Stretching zero-point energy of trifluoroacetyl fluoride

Consider the 6 bonds of trifluoroacetyl fluoride (SMILES O=C(F)C(F)(F)F), leaving out all other motion: 1 and 2 are C–F (1.335 Å, a = 2.11 Å⁻¹); 3 is C–C (1.544 Å, a = 1.85 Å⁻¹); 4 is C–O (1.178 Å, a = 2.27 Å⁻¹); 5 is C–F (1.332 Å, a = 2.25 Å⁻¹); 6 is C–F (1.325 Å, a = 2.12 Å⁻¹). With Δrᵢ a bond's extension and aᵢ its Morse parameter, let xᵢ = aᵢΔrᵢ ∈ ℝ, pᵢ = −i∂/∂xᵢ and yᵢ = 1 − exp(−xᵢ). Wilson's kinetic matrix and B3LYP/def2-SVP force constants, rounded and without couplings under 0.4%, give symmetric matrices g and f. In cm⁻¹, H = p·gp + y·fy, with

p·gp = 10.2(p₁² + p₂²) + 9.62p₃² + 12.7p₄² + 11.6p₅² + 10.3p₆² − 4p₁p₂ − 3.7(p₁p₃ + p₂p₃) − 4.1(p₁p₆ + p₂p₆) − 7p₃p₄ − 3.9p₃p₅ − 3.8p₃p₆ − 8p₄p₅,
y·fy = 37200(y₁² + y₂²) + 30800y₃² + 78100y₄² + 31000y₅² + 38800y₆² + 9600y₁y₂ + 4200(y₁y₃ + y₂y₃) + 1100(y₁y₄ + y₂y₄) + 1600(y₁y₅ + y₂y₅) + 9500(y₁y₆ + y₂y₆) + 4600y₃y₄ + 3400y₃y₅ + 3700y₃y₆ + 13000y₄y₅ + 1000y₄y₆ + 810y₅y₆.

Bound its lowest eigenvalue E. All claims are about this model, not about experiment.

Bounds, including any figure marked "at least", are rounded outwards (lower ones down, upper ones up); within lower bounds, ε and d·η/2 are rounded up. The percentages below come from the printed numbers.

Uncoupled, each bond would be a Morse oscillator with energy √(gᵢᵢfᵢᵢ) − gᵢᵢ/4, in all 2·613.437 + 541.926 + 992.752 + 596.767 + 629.596 = 3987.915. Since |2gᵢⱼpᵢpⱼ| ≤ ε(gᵢᵢpᵢ² + gⱼⱼpⱼ²) for ε = |gᵢⱼ|/√(gᵢᵢgⱼⱼ), and likewise for f, paying for the cross terms leaves the shares (0.415, 0.415, −0.067, 0.353, 0.485, 0.407) of the gᵢᵢ and (0.646, 0.646, 0.717, 0.788, 0.751, 0.672) of the fᵢᵢ. With a share that is negative, this way of separating the bonds gives no useful bound.

Completing a square with any vector field F(x) gives p·gp ≥ div F − F·g⁻¹F. Take F = N(y − η) for a matrix N with diagonal d, so that div F = Σdᵢ(1 − yᵢ), and put η = f⁻¹d/2. What remains is a quadratic form, and

E ≥ tr N − d·η/2 whenever f − Nᵀg⁻¹N ⪰ 0.

For N = diag(429.8, 429.8, 220.9, 668.6, 405, 434.8) that matrix has the pivots 14300, 13800, 21500, 21000, 7400, 27.3, and E ≥ 2588.9 − 5.38. The choice N = √(gf) makes the matrix vanish. Its trace is half the sum of the harmonic frequencies 747.9, 1088.7, 1257.4, 1266.9, 1289.4, 2002.5, which before their rounding is at least 3826.42. It has d = (591.78, 591.78, 498.47, 969.92, 566.24, 608.23) and η = (0.00585, 0.00585, 0.00614, 0.00530, 0.00730, 0.00597), whose unrounded values give d·η/2 ≤ 11.45.

From above, take the product of exp(−bᵢ(1 − mᵢ)xᵢ + bᵢyᵢ), with b = (60.39, 60.39, 56.58, 78.42, 51.7, 61.38) and means ⟨y⟩ = m = (0.00607, 0.00607, 0.0068, 0.0054, 0.00777, 0.00618). Its energy is 1989.50 (kinetic) + 1989.45 (variances) + 12.55 (m·fm). Ritz's method multiplies it by polynomials in y. Each distance below is to the best opposite bound, 3814.97 or 3815.65, relative to the anharmonic correction 11.45.

method | bound | distance | time
N diagonal | ≥ 2583.52 | 10800% | 40 ms
N on bonds that meet (24 entries) | ≥ 3802.6 | 114% | 70 ms
N full (36 entries) | ≥ 3814.97 | 5.9% | 20 ms
degree 0 (1 function) | ≤ 3991.5 | 1540% | 40 ms
degree 2 (28 functions) | ≤ 3838.7 | 207% | 50 ms
degree 4 (210 functions) | ≤ 3819.1 | 36% | 70 ms
degree 6 (924 functions) | ≤ 3816.2 | 11% | 100 ms
degree 8 (3003 functions) | ≤ 3815.65 | 5.9% | 300 ms

So 3814.97 ≤ E ≤ 3815.65 for trifluoroacetyl fluoride, and the uncoupled value is too high by at least 170.

Forcing some entries of N to zero, and maximizing its trace again, shows what the 5 kinds of pair with the largest |NᵢⱼNⱼᵢ| are worth; the loss is the fall in the lower bound. Couplings are relative to the geometric mean of the diagonal, and the correlation of the y's is the Ritz state's.

pairs | bonds | in g | in f | correlation | loss
(3,4) | C–C, C–O | −0.317 | 0.047 | −0.181 | 210
(4,5) | C–O, C–F | −0.330 | 0.132 | −0.230 | 170
(3,5) | C–C, C–F | −0.185 | 0.055 | −0.142 | 100
(3,6) | C–C, C–F | −0.191 | 0.054 | −0.127 | 95
(1,3) (2,3) | C–F, C–C | −0.187 | 0.062 | −0.129 | 130

Gaps and ratios use the printed bounds unless stated. Intermediate decimals and uncertified values are each rounded from full precision. The final lower bound is that of the full N, kept to eight decimals.